Do 5gδ and 6hσ cross in OLi¹⁰⁺?

An electron in ℝ³ has H = −½Δ − 8/r_A − 3/r_B in atomic units, with A and B fixed R apart. In ξ = (r_A+r_B)/R and η = (r_B−r_A)/R, the level 5gδ has axial angular momentum m = 2, no node in ξ and 2 nodes in η, and 6hσ has m = 0, no node in ξ and 5 nodes in η (the names are those of the united atom). Are their energies E(R) ever equal?

Bounds are rounded outwards (lower ones down, upper ones up). The column "apart by at least" and the percentage come from the printed bounds.

5gδ starts from charge 11's 5g as −121/50 − 0.02682R². 3dδ, 4fδ and 5gδ never cross, so at large R they end at −32/9 (n = 3 on A), −2 (n = 4 on A) and −32/25 (n = 5 on A), 5gδ with parabolic numbers n₁ = 0, n₂ = 2. There it is about −32/25 − 3/R − 45/(8R²).
6hσ starts from charge 11's 6h as −121/72 − 0.02089R². The levels 1sσ, 2pσ, … differ only in η nodes and never cross. At large R the first 5 go to A's n = 1 to 4 and B's n = 1, so 6hσ ends at −32/25 on A, with n = 5 and parabolic numbers n₁ = 0, n₂ = 4. There it is about −32/25 − 3/R − 45/(4R²).
These series put 5gδ lower at small R and 6hσ lower at large R.

With E = −2p²/R², 2r_Ar_B(H−E) is the sum of X = −∂(ξ²−1)∂ + m²/(ξ²−1) + p²(ξ²−1) − 11Rξ on ξ > 1 and Y = −∂(1−η²)∂ + m²/(1−η²) + p²(1−η²) − 5Rη on |η| < 1. 5gδ pairs X's lowest eigenvalue α with Y's third β, and 6hσ the lowest with the sixth. As α + β grows with p and vanishes at the level, a level is above a trial energy exactly when its α + β > 0 there. On Laguerre and Legendre series, X and Y are diagonal plus a sum of squares. Dropping the squares beyond a cut gives exact floors under α and β, and zeroing the coefficients beyond it gives ceilings.
At R = 3 and p = 3.1, 5gδ has α ≤ −30 and β ≤ 27, so α + β ≤ −3; 6hσ has α ≥ −34.2 and β ≥ 35.7, so α + β ≥ 1.5. So 5gδ < −2(3.1/3)² < 6hσ.
At R = 5 and p = 5.5, 5gδ has α ≥ −36 and β ≥ 42, so α + β ≥ 6; 6hσ has α ≤ −48.9 and β ≤ 48.0, so α + β ≤ −0.9. So 6hσ < −2(5.5/5)² < 5gδ.
Hence they cross between 3 and 5. At 5, cuts at N Laguerre and L Legendre terms give:
N | L | 6hσ | 5gδ | apart by at least | time
2 | 7 | [−3.46, −2.16] | [−2.21, −2.08] | overlap | 6 ms
2 | 9 | [−2.73, −2.46] | [−2.13, −2.09] | 0.33 | 6 ms
3 | 11 | [−2.530, −2.514] | [−2.098, −2.097] | 0.416 | 7 ms

Bisecting [3, 5], with cuts that enclose each level to 1/30 of their difference before rounding:
R | 5gδ | 6hσ | lower | N, L (each the larger of the two levels')
4 | [−2.262, −2.260] | [−2.324, −2.323] | 6hσ | 4, 12
3.5 | [−2.34, −2.33] | [−2.16, −2.14] | 5gδ | 4, 10
3.8 | [−2.293, −2.292] | [−2.258, −2.257] | 5gδ | 4, 12
3.9 | [−2.277, −2.276] | [−2.292, −2.291] | 6hσ | 4, 12
3.85 | [−2.285, −2.284] | [−2.275, −2.274] | 5gδ | 4, 12
3.88 | [−2.2800, −2.2799] | [−2.2847, −2.2845] | 6hσ | 4, 12
3.86 | [−2.2831, −2.2830] | [−2.2780, −2.2778] | 5gδ | 4, 12
3.87 | [−2.28150, −2.28149] | [−2.28120, −2.28118] | 5gδ | 5, 13
A crossing lies in [3.87, 3.88], a range of 0.26%. The product RE falls as R grows, by the virial theorem, so the energy there is between 3.88×(−2.28)/3.87 ≥ −2.286 and 3.87×(−2.2814)/3.88 ≤ −2.275, using long cuts for 5gδ's floor at 3.88 and its ceiling at 3.87.

There, uncertified, 5gδ has kinetic energy 1.68, ⟨ξ⟩ = 1.54 and ⟨η⟩ = −0.12 in its eigenfunctions of X and Y, and 6hσ has 3.58, 1.26 and −0.14, so the slopes differ by 1.90/3.87 ≈ 0.49.

Since RE falls, on a stretch [x, y] the difference 5gδ − 6hσ is at least (y × 5gδ's floor at y − x × 6hσ's ceiling at x)/y:
on [7, 10], (7×2.42 − 10×1.64)/10 ≥ 0.0540;
on [5.8, 7], (5.8×2.53 − 7×1.84)/7 ≥ 0.256;
on [5, 5.8], (5×2.51 − 5.8×1.98)/5.8 ≥ 0.183.
That excludes a crossing from 5 to 10.